Free energy of the Potts lattice gas on the prismatic pentagonal lattice

The infinite prismatic pentagonal lattice has sites A, B and C in each cell (x,y). The bonds are A–B, A–B(−1,0), A–C(0,−1), B–C, C–C(1,0) and their translates, where a bare letter means cell 0. Each site is empty (0, with n = 0) or holds a particle a, b or c (n = 1). sᵢⱼ is 1 for two particles of the same species and otherwise 0. The Boltzmann weight has a factor 3^sᵢⱼ for each bond and 3^nᵢ for each site. Z sums these weights on a box of N sites with free boundaries. Bound p = lim (ln Z)/N, which is −βf per site.

Bounds are rounded outwards (lower ones down, upper ones up). Gaps and percentages come from the printed numbers.

Give the states 0, a, b, c independent probabilities (1/61, 3/61, 54/61, 3/61) on A and B; (1/149, 3/149, 142/149, 3/149) on C. By Gibbs–Bogoliubov, p is at least any state's entropy plus its mean log weight, here 0.3933 + 1.3924 ln 3 + 0.9868 ln 3, so p ≥ 3.0071.

Order the sites by y, then x, then letter, and write the weight as a product of one factor W per site, which depends on that site and on a few earlier ones, its shield. Summing over the last site turns its W into a number R(shield), and so on backwards, so each site multiplies Z by between min R and max R. Moving a positive factor from some sites in one W to their translates in another leaves p unchanged, and can make R more even. Each site is numbered 0, and its shield 1, 2, … is the first k of its list, but always includes those before the semicolon, with which it interacts.
A: B(−1,0), C(0,−1); C(−1,0), C(1,−1), C(2,−1), C(3,−1)
B: A; C(−1,0), C(1,−1), C(2,−1), C(3,−1), C(4,−1)
C: B, C(−1,0); C(2,−1), C(1,−1), C(3,−1), C(4,−1)
Shield states are listed up to permuting the species.

With nothing moved, only the sites that interact with site 0 matter.
A: W = 3^(n₀ + s₀₁ + s₀₂), so R(00) = 1 + 3×3 = 10, R(0a) = R(a0) = 1 + 9 + 2×3 = 16, R(aa) = 1 + 27 + 2×3 = 34, R(ab) = 1 + 2×9 + 3 = 22.
B: W = 3^(n₀ + s₀₁), so R(0) = 1 + 3×3 = 10, R(a) = 1 + 9 + 2×3 = 16.
C: W = 3^(n₀ + s₀₁ + s₀₂), so R(00) = 1 + 3×3 = 10, R(0a) = R(a0) = 1 + 9 + 2×3 = 16, R(aa) = 1 + 27 + 2×3 = 34, R(ab) = 1 + 2×9 + 3 = 22.
Hence 10 × 10 × 10 ≤ e^(3p) ≤ 34 × 16 × 34, and 2.302 ≤ p ≤ 3.276.

At k = 1, move factors from 1 of A to 0 of B; 2 of A to 0 of C; 1 of B to 0 of A; 1 of C to 0 of B and 2 of C to 0 of C.
A: W = 3^(n₀ + s₀₁ + s₀₂) · (3/5)^(−n₀ + n₁) · (3/4)^n₂, so R(00) = 1 + 3×5 = 16, R(0a) = 3/4 + 45/4 + 2×15/4 = 39/2, R(a0) = 3/5 + 9 + 2×3 = 78/5, R(aa) = 9/20 + 81/4 + 2×9/4 = 126/5, R(ab) = 9/20 + 2×27/4 + 9/4 = 81/5.
B: W = 3^(n₀ + s₀₁) · (5/3)^(2n₀ − n₁), so R(0) = 1 + 3×25/3 = 26, R(a) = 3/5 + 15 + 2×5 = 128/5.
C: W = 3^(n₀ + s₀₁ + s₀₂) · (4/3)^n₀ · (3/5)^n₁ · (7/5)^(n₀ − n₂), so R(00) = 1 + 3×28/5 = 89/5, R(0a) = 5/7 + 12 + 2×4 = 145/7, R(a0) = 3/5 + 252/25 + 2×84/25 = 87/5, R(aa) = 3/7 + 108/5 + 2×12/5 = 939/35, R(ab) = 3/7 + 2×36/5 + 12/5 = 603/35.
Hence 78/5 × 128/5 × 603/35 ≤ e^(3p) ≤ 126/5 × 26 × 939/35, and 2.945 ≤ p ≤ 3.259.

At k = 2, move factors from 1 of A to 0 of B; 2 of A to 0 of C; 1 of B to 0 of A; 1 of C to 0 of B; 2 of C to 0 of C and 1,2 of C to 0,2 of B.
A: W = 3^(n₀ + s₀₁ + s₀₂) · (5/7)^n₁ · (3/5)^n₂ · (11/7)^n₀, so R(00) = 1 + 3×33/7 = 106/7, R(0a) = 3/5 + 297/35 + 2×99/35 = 516/35, R(a0) = 5/7 + 495/49 + 2×165/49 = 860/49, R(aa) = 3/7 + 891/49 + 2×99/49 = 1110/49, R(ab) = 3/7 + 2×297/49 + 99/49 = 102/7.
B: W = 3^(n₀ + s₀₁) · (7/5)^n₀ · (7/11)^n₁ · (5/3)^n₀ · (5/6)^(n₀n₂) · (8/5)^s₀₂, so R(00) = R(0a) = 1 + 3×7 = 22, R(a0) = 7/11 + 147/11 + 2×49/11 = 252/11, R(aa) = 7/11 + 196/11 + 2×245/66 = 854/33, R(ab) = 7/11 + 245/22 + 196/33 + 245/66 = 707/33.
C: W = 3^(n₀ + s₀₁ + s₀₂) · (5/3)^(2n₀ − n₁ − n₂) · (6/5)^(n₁n₂) · (5/8)^s₁₂, so R(00) = 1 + 3×25/3 = 26, R(0a) = R(a0) = 3/5 + 15 + 2×5 = 128/5, R(aa) = 27/100 + 81/4 + 2×9/4 = 1251/50, R(ab) = 54/125 + 2×54/5 + 18/5 = 3204/125.
Hence 102/7 × 707/33 × 1251/50 ≤ e^(3p) ≤ 1110/49 × 854/33 × 26, and 2.987 ≤ p ≤ 3.211.

Next, arbitrary moved factors are optimized for each side separately, the lower one by a local search. The upper bound is then the Markov entropy decomposition, which replaces the entropy per site by that of a site given its shield. Gaps are relative to Δ = p − 2.5536, the gain over uniformly random states, which is 0.529 at the midpoint of the best bounds.
k | shield states | p ≥ | p ≤ | gap/Δ | time
1 | 12 | 3.039 | 3.249 | 40% | 0.1 s
2 | 15 | 3.040 | 3.197 | 30% | 0.2 s
3 | 45 | 3.050 | 3.134 | 16% | 0.3 s
4 | 153 | 3.073 | 3.100 | 5.1% | 0.5 s
5 | 561 | 3.073 | 3.094 | 4.0% | 4 s
6 | 2,145 | 3.073 | 3.092 | 3.6% | 8 s

Adding C(1,−1) for A, C(2,−1) for B and C(1,−1) for C at k = 4 divides the gap by 3.1, while adding C(3,−1) for A, C(4,−1) for B and C(4,−1) for C at k = 6 removes 9.5% of it. The Bethe approximation, 3.0696, lies 0.64% of Δ below the best lower bound. At k = 5, the upper bound is 3.276 with nothing moved, 3.249 with one-site factors, 3.099 with pairs and 3.094 with triples, as with all factors.

The local distribution that attains the k = 6 upper bound has, uncertified, ⟨sᵢⱼ⟩ = 0.654 and ⟨nᵢ⟩ = 0.982, against 0.835 and 0.987 in the product state.